Temple and Schur bounds for Fe₄ as an open chain of 4

All 4 sites are Fe³⁺ (s = 5/2). H = Σ J Sᵢ·Sⱼ over 3 bonds (model values, cm⁻¹):
J = 22 on 1–2
J = 20 on 2–3
J = 10 on 3–4
Bound E(S), the lowest energy of total spin S, and find the ground state's spin.

Bounds are rounded outwards (lower ones down, upper ones up), and the squared elements w and the terms of Schur's sum are rounded up. Errors and differences come from the printed numbers.

With S(…) summing spins, H is H₀ = 20 S(1,3)·S₂ plus V = 2 S₁·S₂ + 10 S₃·S₄. If S(1,3) and S(1,2,3) have spins a and b, H₀ has Kambe's levels ε = −10 a(a+1) + 10 b(b+1) − 87.5. Piece by piece,
  2 S₁·S₂ ≥ −2×(5/2)×(5/2 + 1) = −17.5
  10 S₃·S₄ ≥ −10×(5/2)×(5/2 + 1) = −87.5
So V ≥ −17.5 − 87.5 = −105.

By Weyl, a sector's nth level is at least its nth ε − 105; ρ is this bound for n = 2. Its first Kambe state has ⟨H⟩ = η ≥ E, where each bond of V adds J × projection factors × the dot product of the groups it joins. V's squared elements w to other states follow from 6j symbols, and only nonzero ones are listed. Temple gives E ≥ η − Σw/(ρ − η) if η < ρ. The Schur complement gives E ≥ L if L < ρ and Σ w/(ε − 105 − L) ≤ η − L.

S = 0, 6 multiplets: (a, b) = (5, 5/2) at ε = −300, (4, 5/2) at −200, (3, 5/2) at −120, (2, 5/2) at −60, …
  η = −300 + 2×(1/2)×(−15) + 10×(6/7)×(−35/4) = −390, and ρ = −305.
  To (4, 5/2) at −200: w = (2 + 10)²×275/144 = 275
  Temple: E ≥ −390 − 275/85 ≥ −393.24.
  Schur: L = −393.13 works, as 275/88.13 ≤ 3.121 ≤ 3.13.

S = 1, 15 multiplets: (a, b) = (5, 5/2) at ε = −300, (4, 3/2) at −250, (5, 7/2) at −230, (4, 5/2) at −200, …
  η = −300 + 2×(1/2)×(−15) + 10×(6/7)×(−31/4) = −2670/7, between −381.429 and −381.428, and ρ = −355.
  To (4, 3/2) at −250: w = 10²×77/54 < 142.6
  To (5, 7/2) at −230: w = 10²×75/98 < 76.54
  To (4, 5/2) at −200: w = (35×2 + 31×10)²×11/7056 < 225.2
  To (4, 7/2) at −130: w = 10²×25/2646 < 0.9449
  Temple: E ≥ −381.429 − 445.2849/26.428 ≥ −398.28.
  Schur: L = −389.62 works, as 142.6/34.62 + 76.54/54.62 + 225.2/84.62 + 0.9449/154.62 ≤ 4.12 + 1.402 + 2.662 + 0.007 = 8.191 ≤ 8.191.

S = 2, 21 multiplets: (a, b) = (5, 5/2) at ε = −300, (4, 3/2) at −250, (5, 7/2) at −230, (3, 1/2) at −200, …
  η = −300 + 2×(1/2)×(−15) + 10×(6/7)×(−23/4) = −2550/7, between −364.2858 and −364.2857, and ρ = −355.
  To (4, 3/2) at −250: w = 10²×11/3 < 366.67
  To (5, 7/2) at −230: w = 10²×405/196 < 206.64
  To (4, 5/2) at −200: w = (35×2 + 23×10)²×11/7056 < 140.31
  To (4, 7/2) at −130: w = 10²×5/196 < 2.5511
  Temple: E ≥ −364.2858 − 716.1711/9.2857 ≥ −441.42, worse than Weyl's −405.
  Schur: L = −383.32 works, as 366.67/28.32 + 206.64/48.32 + 140.31/78.32 + 2.5511/148.32 ≤ 12.9474 + 4.2765 + 1.7915 + 0.0172 = 19.0326 ≤ 19.0342.

S = 3, 24 multiplets: (a, b) = (5, 5/2) at ε = −300, (4, 3/2) at −250, (5, 7/2) at −230, (3, 1/2) at −200, …
  η = −300 + 2×(1/2)×(−15) + 10×(6/7)×(−11/4) = −2370/7, between −338.572 and −338.571, and ρ = −355.
  To (4, 3/2) at −250: w = 10²×11/2 = 550
  To (5, 7/2) at −230: w = 10²×675/196 < 344.4
  To (4, 5/2) at −200: w = (35×2 + 11×10)²×11/7056 < 50.52
  To (4, 7/2) at −130: w = 10²×25/588 < 4.252
  Temple fails, as η ≥ ρ.
  Schur: L = −375.17 works, as 550/20.17 + 344.4/40.17 + 50.52/70.17 + 4.252/140.17 ≤ 27.269 + 8.574 + 0.72 + 0.031 = 36.594 ≤ 36.598.

Diagonalization certifies −392.14540 ≤ E(0) ≤ −392.14539. Errors from that upper end, relative to η − E ≈ −390 + 392.14539 = 2.14539, with Schur and Ritz keeping the lowest Kambe states exactly:
  Weyl: ≥ −405 (599%)
  Temple: ≥ −393.24 (51%)
  1 state: ≥ −393.13 (46%), ≤ −390 (100%)
  2 states: ≥ −392.171 (1.2%), ≤ −392.082 (3.0%)
  3 states: ≥ −392.14595 (0.026%), ≤ −392.1438 (0.074%)
Second-order perturbation theory, −390 − 275/100 ≈ −392.75, is too low by 28% of η − E.

For other spins Weyl gives E(4) ≥ −405 from (5, 5/2), E(5) ≥ −405 from (5, 5/2), E(6) ≥ −335 from (5, 7/2), and no less for the rest. Schur improves that to E(4) ≥ −365.69 and E(5) ≥ −339.5. So S = 0 is lowest, by between −389.62 + 392.14539 = 2.52539 and −381.428 + 392.1454 = 10.7174 cm⁻¹.